Error bounds on the valence population of Si in quartet LiSi

LiSi has a bond of 2.36 Å, with z pointing from Li to Si. Ĥ is the Coulomb Hamiltonian of 5 electrons (12 more are frozen) in 8 orbitals: 5σ² 6σ¹ 2π² of Hartree–Fock (ROHF) in cc-pVTZ, and the 4 virtual combinations closest to the ANO-RCC-MB space. Its rounded integrals define a finite-basis problem, not the continuum one. Energies are in mEh, with totals counted from E(ROHF) = −296.335 Eh. The spin-averaged Fock levels are 5σ −497 (78% on Si), 6σ −96 (91% on Si), 2π −70 (86% on Si), 7σ 12 (97% on Li), 3π 100 (86% on Li) and 8σ 215 (72% on Li). Percentages are uncertified weights of orbitals on atoms and, below, of vectors in excitations i → a of the ROHF determinant (only the largest are listed).

ψ is the lowest of 144 ⁴A₂ states (in C₂v), and A is the valence population of Si, the number of electrons in its atomic orbitals. Operators are projected on these states. Atomic orbitals are the valence ANO-RCC-MB functions, projected on the active orbitals and Löwdin-orthogonalized. Enclose ⟨A⟩ in ψ from the means E, a and standard deviations σ, Δ of Ĥ, A in trial states φ: configuration interaction truncated by excitation rank. A sharp floor under the second level may be used. Bounds are rounded outwards. Widths are taken from the printed bounds; other table entries, intermediate steps and diagnostics use unrounded values.

As an exception, ratios quoted in the text come from the printed numbers. Bounds on sin θ are rounded up, and the worst-case cos θ down.

The one-electron matrix of A has the rounded eigenvalues 0 (×4), 1 (×4). Filling the unrounded ones from either end with 4 up spins and 1 down spin gives A₋ = 0 ≤ A ≤ A₊ = 5. Shell by shell, ROHF gives 2×0.7829 (5σ) + 0.9079 (6σ) + 2×0.8638 (2π) ≈ 4.201. The determinant's Δ² = 2×0.395² (5σ → 8σ) + 2×0.343² (2π → 3π) + 0.210² (6σ → 8σ) + 0.160² (6σ → 7σ) + 0.119² (5σ → 6σ) ≈ 0.794², and its σ² = 81.8² is 16% 5σ 2π → 3π 8σ, 16% 5σ² → 8σ² and 13% 5σ 2π → 6σ 3π. The second ⁴A₂ level (88% 6σ → 7σ), rounded down, is β = 96. A verified Cholesky factorization of Ĥ − β plus a rank-one term proves that only ψ lies below it (this step needs the whole matrix, and is not timed below).

Write ψ = φ cos θ + χ sin θ, with χ ⊥ φ. Any admixture of levels above β adds to the spread of φ's energy, so (Temple, Eckart) tan θ ≤ σ/(β − E), which for CIS is 78.92/(96 + 0.9): at worst, sin θ = 0.632 and cos θ = 0.7749. If B ⪰ 0 has mean b in φ, Cauchy–Schwarz gives ⟨B⟩ ≥ ⟨ψ|B|φ⟩²/b ≥ (b cos θ − Δ sin θ)²/b for a positive bracket (Weinhold). Here a = 4.198 and Δ = 0.7915. For B = A the bracket is 4.198×0.7749 − 0.7915×0.632 = 2.753, so ⟨A⟩ ≥ 2.753²/4.198 ≈ 1.80. For B = 5 − A the bracket is 0.802×0.7749 − 0.7915×0.632 = 0.121, so ⟨A⟩ ≤ 5 − 0.121²/0.802 ≈ 4.99.

The same steps for each trial state, with the milliseconds taken to find it, give:
φ | dimension | ms | E | σ | a | Δ | sin θ ≤ | lower | upper
ROHF | 1 | <0.1 | 0.0 | 81.8 | 4.201 | 0.794 | 0.649 | 1.71 | 4.99
CIS | 14 | 0.3 | −0.9 | 78.9 | 4.198 | 0.791 | 0.632 | 1.80 | 4.99
CISD | 59 | 0.6 | −11.2 | 19.6 | 4.114 | 0.741 | 0.180 | 3.72 | 4.39
CISDT | 116 | 1 | −11.6 | 2.78 | 4.121 | 0.730 | 0.0259 | 4.080 | 4.159
CISDTQ | 142 | 2 | −11.6 | 0.704 | 4.120 | 0.730 | 0.00655 | 4.110 | 4.130

The ROHF value, 4.2012, is first excluded by CISDT, and CISDTQ proves that correlation in this space lowers ⟨A⟩ by 0.071 to 0.092. The net charge on Si, 4 − ⟨A⟩, lies in [−0.130, −0.110]. The width at CISDTQ is 25% of 0.0809, the distance from ROHF's 4.2012 to the uncertified true 4.1203.

Diagonalization (uncertified) gives E₀ = −11.57 and ⟨A⟩ = 4.1203, and locates the slack. For some of the trial states, the table compares the bound on sin θ that an exact E₀ would allow with the true value, and then shows what the error χ is made of and how much it changes ⟨A⟩:
φ | E − E₀ | Eckart's √((E − E₀)/(β − E₀)) | true sin θ | χ | unsigned cosine of χ and (A − a)φ | linear term, sin 2θ ⟨χ, Aφ⟩ | ⟨A⟩ − a
CIS | 11 | 0.32 | 0.16 | 82% doubles | 0.28 | −0.069 | −0.077
CISD | 0.38 | 0.060 | 0.022 | 85% triples | 0.22 | 0.0071 | 0.0065
CISDT | 0.0051 | 0.0070 | 0.0019 | 92% quadruples | 0.096 | −0.00027 | −0.00027
CISDTQ | 0.00022 | 0.0015 | 0.00033 | 96% 5-fold excitations | 0.0093 | −4.4×10⁻⁶ | −4.7×10⁻⁶

At CISD, the bound on sin θ is 8.2 times the truth: it allows for an error only 108 above E₀, while the root-mean-square excitation is 891. For CISD, (A − a)φ is 96% singles and χ mainly triples, and taking the two as parallel overstates the linear term 4.5-fold.

With CISDTQ's sin θ ≤ 0.00655, other observables are bounded too:
observable | range | ROHF | a | Δ | lower | upper
spin population of Si, n↑ − n↓ on that atom for the largest S_z | [−1, 4] | 2.635 | 2.544 | 0.740 | 2.534 | 2.555
dipole moment μ_z, Σqz over all charges q, about the centre of nuclear charge (in D) | [−15.9, 55.2] | −6.47 | −5.52 | 6.66 | −5.61 | −5.43

Varying Li–Si, with new orbitals, CISDTQ gives:
Li–Si | β − E | σ | sin θ ≤ | range | a | Δ | lower | upper
2.10 Å | 115 | 0.763 | 0.00664 | [0, 5] | 4.073 | 0.757 | 4.063 | 4.084
2.36 Å | 108 | 0.704 | 0.00655 | [0, 5] | 4.120 | 0.730 | 4.110 | 4.130
2.80 Å | 87 | 0.580 | 0.00664 | [0, 5] | 4.190 | 0.679 | 4.180 | 4.199
3.20 Å | 69 | 0.484 | 0.00704 | [0, 5] | 4.218 | 0.624 | 4.209 | 4.227
3.80 Å | 51 | 0.293 | 0.00576 | [0, 5] | 4.137 | 0.502 | 4.130 | 4.143

So ⟨A⟩ is higher at 3.20 Å than at any other value shown.